Two electrons on a 4-sphere, between two solvable couplings

Two electrons on the surface of a 4-sphere in ℝ⁵ have H = −½(∇₁² + ∇₂²) + V, with V = 10/r along the chord r, for unit radius. For a radius of 10 bohr the energy is E/100 hartree. E is the lowest level of symmetry ³D°, whose states are functions of r times (x₁y₂ − x₂y₁)(z₁ + z₂) + (x₁z₂ − x₂z₁)(y₁ + y₂).

Bounds are rounded outwards (lower ones down, upper ones up), and λ's fraction of the way between the solvable couplings is rounded down. Relative errors come from the printed numbers.

Write the state as f(r) times the free state with orbital momenta 1 and 2. On f, H = 7 + K + V, and means ⟨…⟩ have the weight r⁵(4 − r²)³ on [0, 2]. Here Krᵏ = ¼k(k + 12) rᵏ − k(k + 4) rᵏ⁻². With V = λ/r and ε = E − 7, f = Σcₖrᵏ needs k(k + 4)cₖ = λcₖ₋₁ + [¼(k − 2)(k + 10) − ε]cₖ₋₂, with c₀ = 1.

To end at degree 2 the series needs ε = 7, and then c₁ = (1/5)λ, c₂ = −7/12 + (1/60)λ² and c₃ = −(4/63)λ + (1/1260)λ³. The largest zero of c₃, λ² = 80, λ ≈ 8.944272, gives the nodeless ground state f ≈ 1 + 1.789r + 0.7500r².

To end at degree 3 the series needs ε = 45/4, and then c₁ = (1/5)λ, c₂ = −15/16 + (1/60)λ², c₃ = −(29/240)λ + (1/1260)λ³ and c₄ = 255/2048 − (23/3840)λ² + (1/40320)λ⁴. The largest zero of c₄, λ² = 483/4 + √(38241/4), λ ≈ 14.78264, gives likewise f ≈ 1 + 2.957r + 2.705r² + 0.7776r³.

ε(λ) is concave, being a minimum of linear functions, and λ = 10 lies at least 0.18082 of the way from 8.944272 to 14.78264, so ε ≥ 7 + 0.18082 × 17/4 ≥ 7.768. The two exact states, used as trial states, give the tangents 7 + 1.055728 × 0.744871 ≤ 7.7864 and 45/4 − 4.78264 × 0.713024 ≤ 7.8399, whose slopes are their means of 1/r.

At λ = 10 itself, take ε = 7.66, the best from a scan, and stop at degree 3, working with exact coefficients and rounding only for display:
f ≈ 1 + 2r + 1.0283r² + 0.069683r³
(K + V − 7.66)f ≈ 0.01813r² + 0.2502r³.
Both are positive, so Barta gives ε ≥ 7.66.
With 8.18 and degree 2:
f ≈ 1 + 2r + 0.985r²
(K + V − 8.18)f ≈ −0.01000r − 1.162r².
Their signs differ everywhere, so the mean energy is lower and ε ≤ 8.18.

⟨Krᵏ⟩ = 0 and ⟨r⟩ = 1280/1001 give ⟨r²⟩ = 12/7, ⟨r³⟩ = 1024/429, ⟨r⁴⟩ = 24/7, ⟨r⁵⟩ = 12288/2431 and ⟨r⁶⟩ = 160/21. So Barta's unrounded f has ⟨f²⟩ ≈ 31.991, mean 7.66 + 0.122956 and variance 0.00125. The series ends at degree 3 with one change of sign at λ ≈ 4.793, where the second level is therefore at least 45/4, and it rises with λ, so Temple subtracts 0.00125/(45/4 − 7.782956).

Against the estimate ε ≈ 7.78279654 from 14 powers:
method | ε | relative error
chord | ≥ 7.768 | 0.19%
series of degree 3 | ≥ 7.66 | 1.6%
Temple | ≥ 7.78259 | 0.0027%
better tangent | ≤ 7.7864 | 0.046%
series of degree 2 | ≤ 8.18 | 5.1%
mean of Barta's f | ≤ 7.78296 | 0.0021%
Hence 14.78259 ≤ E ≤ 14.78296.